Weighted cluster bounds for the extended Hubbard model on the stacked kagome lattice at n = 3/2

Spin-½ electrons move on an infinite three-dimensional lattice with sites A, B and C in each cell. Each cell's bonds, with the far end's cell offset in brackets, are of two types:
  α: A–B, A–C, B–C, B–A(1,0,0), C–A(0,1,0), B–C(1,−1,0), with t = 1, V = −0.5
  β (between layers): A–A(0,0,1), B–B(0,0,1), C–C(0,0,1), with t = 0.5, V = −0.25
Each site has six bonds.

  H = Σ_bonds [−t T_ij + V n_i n_j] + Σ_sites U d_i,

with T_ij = Σ_σ (c†_iσ c_jσ + h.c.), n_i = n_i↑ + n_i↓ and d_i = n_i↑ n_i↓. Here U = 12. There are n = 3/2 electrons per site, or 9/2 per cell, and e is the ground-state energy per site. How well do clusters of 2 to 8 sites bound e from below?

Bounds are rounded outwards (lower ones down, upper ones up), and levels are rounded down unless marked “about”. Unless stated otherwise, gaps and percentages come from the printed numbers.

Single bonds. Sharing each site's terms equally among its bonds writes H − μ Σ n_i, with μ = 10, as a sum of two-site operators h.
  α, 6 per cell: h = −T_12 − 0.5 n_1 n_2 + 2(d_1 + d_2) − (5/3)(n_1 + n_2). Its covalent and even ionic singlets form [[−23/6, −2], [−2, −4/3]]. With N = 0 to 4 electrons the lowest levels are 0, −8/3, −31/12 − 0.25√89 ≥ −4.9419, −5 and −14/3.
  β, 3 per cell: h = −0.5 T_12 − 0.25 n_1 n_2 + 2(d_1 + d_2) − (5/3)(n_1 + n_2). Its covalent and even ionic singlets form [[−43/12, −1], [−1, −4/3]]. The levels are 0, −13/6, −59/24 − 0.125√145 ≥ −3.9636, −4 and −11/3.
A cell has ⟨Σ n_i⟩ = 4.5, so e ≥ [6 × (−5) + 3 × (−4) + 10 × 4.5]/3 = 1.0000.

Upper bounds come from trial states. Uncorrelated sites, filled at random so as to minimize just the on-site terms, have energy 3.1875. A Hartree–Fock state (local spins up to 0.24, a net spin of 0.03 per site) gives e ≤ 2.3294. Separate rods holding 16/27 of the bonds, in matrix-product states of bond dimension 50, give e ≤ 2.4260. A gap is the distance from a lower bound to 2.3294, relative to the energy 3.1875 − 2.3294 = 0.8581 gained over the uncorrelated sites.

Anderson's clusters. Averaging a ground state over the lattice's symmetries keeps its energy and gives equivalent terms equal means. All sites are equivalent. So if a cluster operator h has the same total coefficient, for each type of term, as one cell of H − μ Σ n_i, then 3e − 4.5μ = ⟨h⟩, which is at least the lowest level λ of h over all sectors of particle number and Sᶻ. Each bound has its own best μ, and a cluster's means refer to a mixture of the lowest states of h with the right density. The table gives the lower bound on e when each total is shared equally, and when the shares are optimized. Sites are named by position, so B100 is site B of cell (1,0,0).
row | sites | shape | bonds | largest sector | equal weights | optimized | gap | seconds
(a) | A000 B000 A001 | path | 1α 1β | 9 | 1.1599 | 1.1845 | 133% | <0.1
(b) | A000 B000 C000 A001 | triangle, one dangling site | 3α 1β | 36 | 1.8307 | 1.9096 | 49% | <0.1
(c) | A000 B000 C000 A001 B001 | triangle, 4-ring | 4α 2β | 100 | 1.7680 | 1.9350 | 46% | 0.2
(d) | A010 B010 C010 B011 C100 | triangle, two dangling sites | 4α 1β | 100 | 1.6820 | 1.9125 | 49% | 0.2
(e) | A000 B000 C000 A001 B001 C001 | two triangles, three 4-rings | 6α 3β | 400 | 1.9660 | 1.9660 | 42% | 0.2
(f) | A010 B010 C010 B011 C100 A110 | two triangles, one dangling site | 6α 1β | 400 | 1.8129 | 1.9645 | 43% | 0.4
(g) | A000 B000 C000 A001 B001 C001 A010 | two triangles, three 4-rings, one dangling site | 7α 3β | 1225 | 1.8519 | 1.9745 | 41% | 2
(h) | B010 A011 B011 C011 B012 C101 A111 | two triangles, two dangling sites | 6α 2β | 1225 | 1.8103 | 1.9925 | 39% | 1
(i) | A010 B010 C010 A011 B011 C011 C100 A110 | three triangles, three 4-rings | 9α 3β | 4900 | 1.9283 | 1.9957 | 39% | 5
(j) | A010 B010 A011 B011 C011 B012 C101 A111 | two triangles, 4-ring, one dangling site | 7α 3β | 4900 | 1.7806 | 2.0076 | 38% | 13
With equal weights (c), (d), (f), (g), (h), (i) and (j) each lose to some smaller cluster. Optimized, (g) with 7 sites beats every equal-weight row. At equal size, optimized (h) beats (g) and (j) beats (i) despite having fewer bonds.

Number the sites as listed, from 1. Row (a) has bonds α 12, β 13. Its optimized weights, at μ = 10.74, round to
  h = −6 T_12 − 1.5 T_13 + 18.63 d_1 + 11.86 d_2 + 5.51 d_3 − 3 n_1 n_2 − 0.75 n_1 n_3 − 16.76 n_1 − 10.57 n_2 − 4.89 n_3.
With 0, 1, 2, … electrons the lowest levels are about 0.00, −20.52, −36.54, −42.32, −44.775, −44.778, −43.44. The proved minimum gives e ≥ [−44.7776 + 10.74 × 4.5]/3 ≥ 1.1841. A separate certificate, not shown, has less rounded coefficients, and its own minimum over all particle numbers gives 1.1845.

Row (c) has bonds α 12 13 23 45, β 14 25. Its optimized weights, at μ = 9.7, round to
  h = −2.1 T_12 − 3.71(T_13 + T_23)/2 − 0.19 T_45 − 1.5(T_14 + T_25)/2 + 22.86(d_1 + d_2)/2 + 0.34 d_3 + 12.8(d_4 + d_5)/2 − 0.87 n_1 n_2 − 2.1(n_1 n_3 + n_2 n_3)/2 − 0.03 n_4 n_5 − 0.75(n_1 n_4 + n_2 n_5)/2 − 18.75(n_1 + n_2)/2 + 1.39 n_3 − 11.74(n_4 + n_5)/2.
The levels are about 0.00, −12.08, −22.22, −28.50, −34.65, −37.18, −37.838, −37.845, −37.853, −37.71, −37.20. The proved minimum gives e ≥ [−37.8535 + 9.7 × 4.5]/3 ≥ 1.9321. A separate certificate with less rounded coefficients gives 1.9350.

Row (f) has bonds α 12 13 23 25 26 56, β 24. Its optimized weights, at μ = 9.6, round to
  h = −4.18(T_12 + T_23 + T_25 + T_26)/4 − 1.82(T_13 + T_56)/2 − 1.5 T_24 + 8.84(d_1 + d_3 + d_5 + d_6)/4 + 19.18 d_2 + 7.98 d_4 − 1.51(n_1 n_2 + n_2 n_3 + n_2 n_5 + n_2 n_6)/4 − 1.49(n_1 n_3 + n_5 n_6)/2 − 0.75 n_2 n_4 − 4.48(n_1 + n_3 + n_5 + n_6)/4 − 17.13 n_2 − 7.19 n_4.
The levels are about 0.00, −17.63, −26.08, −29.78, −32.22, −34.52, −36.31, −36.84, −37.308, −37.308, −37.305, −37.302, −36.60. The proved minimum gives e ≥ [−37.3085 + 9.6 × 4.5]/3 ≥ 1.9638. A separate certificate with less rounded coefficients gives 1.9645.

Row (i) has bonds α 12 13 23 27 28 45 46 56 78, β 14 25 36. In its certificate, at μ = 9.62, h is the sum over rows of the coefficient times the average of the operators.
operators | equal share | mean at equal shares (uncertified) | optimized coefficient, rounded
T_ij on α bonds, total −6:
  T_12, T_23 | 2/9 | 0.34 | −2.23
  T_13 | 1/9 | 0.53 | −1.03
  T_27, T_28 | 2/9 | 0.41 | −1.2
  T_45, T_56 | 2/9 | 0.45 | −0.72
  T_46 | 1/9 | 0.50 | −0.34
  T_78 | 1/9 | 0.72 | −0.48
T_ij on β bonds, total −1.5:
  T_14, T_36 | 2/3 | 0.75 | −0.8
  T_25 | 1/3 | 0.62 | −0.7
d_i, total 36:
  d_1, d_3 | 1/4 | 0.54 | 10.78
  d_2 | 1/8 | 0.67 | 11.1
  d_4, d_6 | 1/4 | 0.51 | 6.71
  d_5 | 1/8 | 0.53 | 5.16
  d_7, d_8 | 1/4 | 0.36 | 2.25
n_i n_j on α bonds, total −3:
  n_1 n_2, n_2 n_3 | 2/9 | 2.55 | −1.47
  n_1 n_3 | 1/9 | 2.33 | −0.79
  n_2 n_7, n_2 n_8 | 2/9 | 2.23 | −0.05
  n_4 n_5, n_5 n_6 | 2/9 | 2.29 | −0.27
  n_4 n_6 | 1/9 | 2.25 | −0.12
  n_7 n_8 | 1/9 | 1.72 | −0.3
n_i n_j on β bonds, total −0.75:
  n_1 n_4, n_3 n_6 | 2/3 | 2.26 | −0.53
  n_2 n_5 | 1/3 | 2.50 | −0.22
n_i, total −28.86:
  n_1, n_3 | 1/4 | 1.54 | −6.8
  n_2 | 1/8 | 1.66 | −9.52
  n_4, n_6 | 1/4 | 1.51 | −5.73
  n_5 | 1/8 | 1.53 | −4.8
  n_7, n_8 | 1/4 | 1.36 | −2.01
The levels are about 0.00, −10.14, −16.33, −21.29, −25.28, −28.81, −31.91, −33.95, −35.18, −36.14, −36.99, −37.302, −37.304, −37.302, −37.305, −37.07, −36.72. The proved minimum gives e ≥ [−37.3046 + 9.62 × 4.5]/3 ≥ 1.9951. A separate certificate with less rounded coefficients gives 1.9957. Equal weights let ⟨n_1 n_2⟩ exceed ⟨n_7 n_8⟩ by 0.83, and the optimum brings both to about 2.23.

Reweighting (i) gains 0.0674, or 17% of its gap at equal weights. By the unrounded bounds of separate runs, reweighting only n_i n_j gives 70% of that gain, only d_i gives 70%, only n_i gives 66% and only T_ij gives 53%. Reweighting all but n_i n_j gives 96%, all but d_i gives 75%, all but n_i gives 82% and all but T_ij gives 92%.

The gap 0.3337 of (i) splits among the terms of H by the difference of their uncertified means:
term | coefficient per site | mean in the bound | in the best trial state | part of the gap
T_ij on α bonds | −2 | 0.4682 | 0.4310 | 0.074
T_ij on β bonds | −0.5 | 0.7451 | 0.1675 | 0.289
d_i | 12 | 0.5066 | 0.5035 | −0.037
n_i n_j on α bonds | −1 | 2.2259 | 2.2049 | 0.021
n_i n_j on β bonds | −0.25 | 2.1954 | 2.2465 | −0.013

Result: 2.0076 ≤ e ≤ 2.3294, a gap of 38%. The lower bound comes from row (j), by a separate certificate that is not shown.